One electron on the bare nuclei of C₅H₄O₃ (SMILES O=C(O)c1ccoc1)

The 12 nuclei of C₅H₄O₃ are fixed by this idealized Z-matrix, in bohr and degrees:
O1
C2 O1 2.3
O3 C2 2.55 O1 120
C4 C2 2.7 O1 126 O3 180
C5 C4 2.7 C2 130 O1 180
C6 C5 2.6 C4 107 C2 180
O7 C6 2.55 C5 110 C4 0
C8 O7 2.55 C6 107 C5 0
H9 O3 1.85 C2 103 O1 0
H10 C5 2.05 C4 127 C2 0
H11 C6 2.05 C5 134 C4 180
H12 C8 2.05 C4 133 C2 0
One nonrelativistic electron in ℝ³ has H = −½Δ − Σ Zᵢ/rᵢ in atomic units. We enclose the deepest levels of this ion, C₅H₄O₃⁵⁷⁺.

Bounds are rounded outwards (lower ones down, upper ones up). Percentages come from the printed numbers.

Near a nucleus Z, the other 11 attract by Φ + U₁ + U₂ + …, where the multipole Uₗ has the angular mean square (Mₗrˡ)²/(2l+1), so M₁ is the field. Its 1s level should be near e = −Z²/2 − Φ. Distances are shown rounded, but all sums use them unrounded.
O1: Φ = 6/2.3 + 8/4.20 + 6/4.46 + 6/6.995 + 6/8.68 + 8/8.06 + 6/5.58 + 1/4.12 + 1/7.97 + 1/10.7 + 1/5.65 ≈ 10.114, so e ≈ −42.114. The fields, 1.1 from C2, 0.45 from O3, 0.30 from C4, 0.19 from C8 and 7 more, combine to M₁ = 2.22; M₂ = 0.624 and M₃ = 0.225.
C2: Φ = 8/2.3 + 8/2.55 + 6/2.7 + 6/4.89 + 6/6.91 + 8/6.86 + 6/4.72 + 1/3.47 + 1/5.69 + 1/8.91 + 1/5.62 ≈ 14.124, so e ≈ −32.124. The fields, 1.5 from O1, 1.2 from O3, 0.82 from C4, 0.27 from C8 and 7 more, combine to M₁ = 0.197; M₂ = 0.846 and M₃ = 0.475.
O3: Φ = 8/4.20 + 6/2.55 + 6/4.40 + 6/5.48 + 6/7.97 + 8/8.63 + 6/6.88 + 1/1.85 + 1/5.30 + 1/9.76 + 1/8.08 ≈ 10.222, so e ≈ −42.222. The fields, 0.92 from C2, 0.45 from O1, 0.31 from C4, 0.29 from H9 and 7 more, combine to M₁ = 1.88; M₂ = 0.476 and M₃ = 0.191.
C4: Φ = 8/4.46 + 2×6/2.7 + 8/4.40 + 6/4.26 + 8/4.27 + 6/2.60 + 1/5.89 + 1/4.26 + 1/6.29 + 1/4.27 ≈ 14.442, so e ≈ −32.442. The fields, 0.89 from C8, 0.82 from C2, 0.82 from C5, 0.44 from O7 and 7 more, combine to M₁ = 0.284; M₂ = 0.751 and M₃ = 0.254.
C5: Φ = 8/6.995 + 6/4.89 + 8/5.48 + 6/2.7 + 6/2.6 + 8/4.22 + 6/4.18 + 1/7.29 + 1/2.05 + 1/4.29 + 1/6.22 ≈ 12.709, so e ≈ −30.709. The fields, 0.89 from C6, 0.82 from C4, 0.45 from O7, 0.34 from C8 and 7 more, combine to M₁ = 1.69; M₂ = 0.549 and M₃ = 0.225.
C6: Φ = 8/8.68 + 6/6.91 + 8/7.97 + 6/4.26 + 6/2.6 + 8/2.55 + 6/4.10 + 1/9.73 + 1/4.15 + 1/2.05 + 1/5.98 ≈ 12.109, so e ≈ −30.109. The fields, 1.2 from O7, 0.89 from C5, 0.36 from C8, 0.33 from C4 and 7 more, combine to M₁ = 2.00; M₂ = 0.589 and M₃ = 0.291.
O7: Φ = 8/8.06 + 6/6.86 + 8/8.63 + 6/4.27 + 6/4.22 + 2×6/2.55 + 1/10.2 + 1/6.19 + 1/3.91 + 1/3.89 ≈ 11.102, so e ≈ −43.102. The fields, 0.92 from C6, 0.92 from C8, 0.34 from C5, 0.33 from C4 and 7 more, combine to M₁ = 2.10; M₂ = 0.490 and M₃ = 0.236.
C8: Φ = 8/5.58 + 6/4.72 + 8/6.88 + 6/2.60 + 6/4.18 + 6/4.10 + 8/2.55 + 1/8.17 + 1/6.18 + 1/5.99 + 1/2.05 ≈ 13.147, so e ≈ −31.147. The fields, 1.2 from O7, 0.89 from C4, 0.36 from C6, 0.34 from C5 and 7 more, combine to M₁ = 1.71; M₂ = 0.646 and M₃ = 0.292.

Cutting space into disjoint balls and their exterior, with Neumann conditions, lowers every level. For a nucleus alone in a ball of radius d, the slopes of hydrogen's regular s and p solutions at Zd give floors, in units of Z²: O (d = 0.7) has its first two levels above −0.503×64 and −0.181×64; C (d = 0.8) has its first two levels above −0.509×36 and −0.193×36; H (d = 0.5) has no level under −3.056. In C2's ball the others attract by at most Σ Z/(distance − 0.8) ≈ 8/1.5 + 8/1.75 + 6/1.9 + 6/4.09 + 6/6.11 + 8/6.06 + 6/3.92 + 1/2.67 + 1/4.89 + 1/8.11 + 1/4.82, which rounds up to 19.3. The exterior's potential is harmonic, so it is lowest on some ball's surface. For each ball, here are that attraction, the floors under its first two levels, and the floor under the potential on its surface.
ball | others | first | second | surface
O1 | 12.4 | −44.6 | −24.0 | −23.9
C2 | 19.3 | −37.7 | −26.3 | −26.8
O3 | 12.6 | −44.8 | −24.2 | −24.1
C4 | 19.1 | −37.5 | −26.1 | −26.6
C5 | 16.5 | −34.9 | −23.5 | −24.0
C6 | 16.0 | −34.4 | −23.0 | −23.5
O7 | 13.9 | −46.1 | −25.5 | −25.4
C8 | 17.4 | −35.8 | −24.4 | −24.9
H9 (the worst H) | 14.8 | −17.9 | – | −16.8
So at most 8 levels lie under ρ = −26.8, set by C2's surface, and the ground energy is at least −46.1, against −1682 for the united atom.

With that count, Temple's lower bound lies about σ²/(−26.8 − e) under the energy of a trial function with variance σ². A plain 1s has σ² ≈ M₁²/Z² + 9M₂²/2Z⁴ + 45M₃²/Z⁶. The factor 1 + Σ Uₗ(1/(lZ²) + r/((l+1)Z)), over l ≤ L, cancels those multipoles and gains about 9M₁²/4Z⁴ + 15M₂²/2Z⁶ + 525M₃²/8Z⁸.
O1: σ² ≈ 2.22²/64 + 0.624²/910 + 0.225²/5825 ≈ 0.077, and with every remainder bounded it is at most 0.078, costing 0.078/15.3 = 0.0051. Polarizing gains 0.0027 + 1.1×10⁻⁵ + 2.0×10⁻⁷, and leaves σ² ≤ 0.00070, 7.3×10⁻⁵, 5.9×10⁻⁵ for L = 1, 2, 3.
C2: σ² ≈ 0.197²/36 + 0.846²/288 + 0.475²/1037 ≈ 0.0038, and with every remainder bounded it is at most 0.0040, costing 0.0040/5.32 = 0.00075. Polarizing gains 6.7×10⁻⁵ + 0.00012 + 8.8×10⁻⁶, and leaves σ² ≤ 0.0029, 0.00029, 3.0×10⁻⁵ for L = 1, 2, 3.
O3: σ² ≈ 1.88²/64 + 0.476²/910 + 0.191²/5825 ≈ 0.055, and with every remainder bounded it is at most 0.056, costing 0.056/15.4 = 0.0036. Polarizing gains 0.0019 + 6.5×10⁻⁶ + 1.4×10⁻⁷, and leaves σ² ≤ 0.00039, 3.9×10⁻⁵, 3.1×10⁻⁵ for L = 1, 2, 3.
C4: σ² ≈ 0.284²/36 + 0.751²/288 + 0.254²/1037 ≈ 0.0043, and with every remainder bounded it is at most 0.0044, costing 0.0044/5.64 = 0.00078. Polarizing gains 0.00014 + 9.1×10⁻⁵ + 2.5×10⁻⁶, and leaves σ² ≤ 0.0021, 7.8×10⁻⁵, 9.1×10⁻⁶ for L = 1, 2, 3.
C5: σ² ≈ 1.69²/36 + 0.549²/288 + 0.225²/1037 ≈ 0.080, and with every remainder bounded it is at most 0.081, costing 0.081/3.91 = 0.021. Polarizing gains 0.0050 + 4.8×10⁻⁵ + 2.0×10⁻⁶, and leaves σ² ≤ 0.0016, 0.00028, 0.00022 for L = 1, 2, 3.
C6: σ² ≈ 2.00²/36 + 0.589²/288 + 0.291²/1037 ≈ 0.11, and with every remainder bounded it is at most 0.12, costing 0.12/3.31 = 0.036. Polarizing gains 0.0069 + 5.6×10⁻⁵ + 3.3×10⁻⁶, and leaves σ² ≤ 0.0022, 0.00052, 0.00042 for L = 1, 2, 3.
O7: σ² ≈ 2.10²/64 + 0.490²/910 + 0.236²/5825 ≈ 0.069, and with every remainder bounded it is at most 0.070, costing 0.070/16.3 = 0.0043. Polarizing gains 0.0024 + 6.9×10⁻⁶ + 2.2×10⁻⁷, and leaves σ² ≤ 0.00038, 5.6×10⁻⁵, 4.4×10⁻⁵ for L = 1, 2, 3.
C8: σ² ≈ 1.71²/36 + 0.646²/288 + 0.292²/1037 ≈ 0.083, and with every remainder bounded it is at most 0.084, costing 0.084/4.35 = 0.019. Polarizing gains 0.0051 + 6.7×10⁻⁵ + 3.3×10⁻⁶, and leaves σ² ≤ 0.0021, 0.00036, 0.00024 for L = 1, 2, 3.

Lehmann's method treats the 8 functions together: if (H−λ)(H−ρ) is negative on the span of m of them, m levels lie between λ and ρ. Terms between sites are bounded by Cauchy–Schwarz. This and Ritz's upper bounds take 1.2 s of interval arithmetic. The table has each level's enclosure without polarization, its widths before rounding as L grows, and the best enclosure.
level | near | L=0 | widths at L=1, 2, 3 | best | width/Φ
1 | O7 | [−43.1067, −43.1023] | 2×10⁻⁵, 3×10⁻⁶, 2×10⁻⁶ | [−43.104822, −43.104819] | 3×10⁻⁵%
2 | O3 | [−42.2254, −42.2217] | 2×10⁻⁵, 2×10⁻⁶, 2×10⁻⁶ | [−42.223682, −42.223680] | 2×10⁻⁵%
3 | O1 | [−42.1191, −42.1139] | 4×10⁻⁵, 4×10⁻⁶, 3×10⁻⁶ | [−42.116690, −42.116686] | 4×10⁻⁵%
4 | C4 | [−32.44298, −32.44220] | 0.0004, 2×10⁻⁵, 3×10⁻⁶ | [−32.442442, −32.442438] | 3×10⁻⁵%
5 | C2 | [−32.12443, −32.12367] | 0.0005, 6×10⁻⁵, 8×10⁻⁶ | [−32.123875, −32.123866] | 6×10⁻⁵%
6 | C8 | [−31.167, −31.147] | 0.0005, 8×10⁻⁵, 5×10⁻⁵ | [−31.15229, −31.15223] | 0.0005%
7 | C5 | [−30.730, −30.708] | 0.0004, 7×10⁻⁵, 5×10⁻⁵ | [−30.71389, −30.71383] | 0.0005%
8 | C6 | [−30.143, −30.108] | 0.0006, 0.0001, 0.0001 | [−30.1160, −30.1157] | 0.002%

The O levels spread over at least 0.988, from O7 up to O1. The C levels spread over at least 2.32, from C4 up to C6. To more digits C6's e is in [−30.1087955, −30.1087954], so level 8 lies between 0.00690 and 0.00721 below it. The balls' −46.1 was 6.9% too low.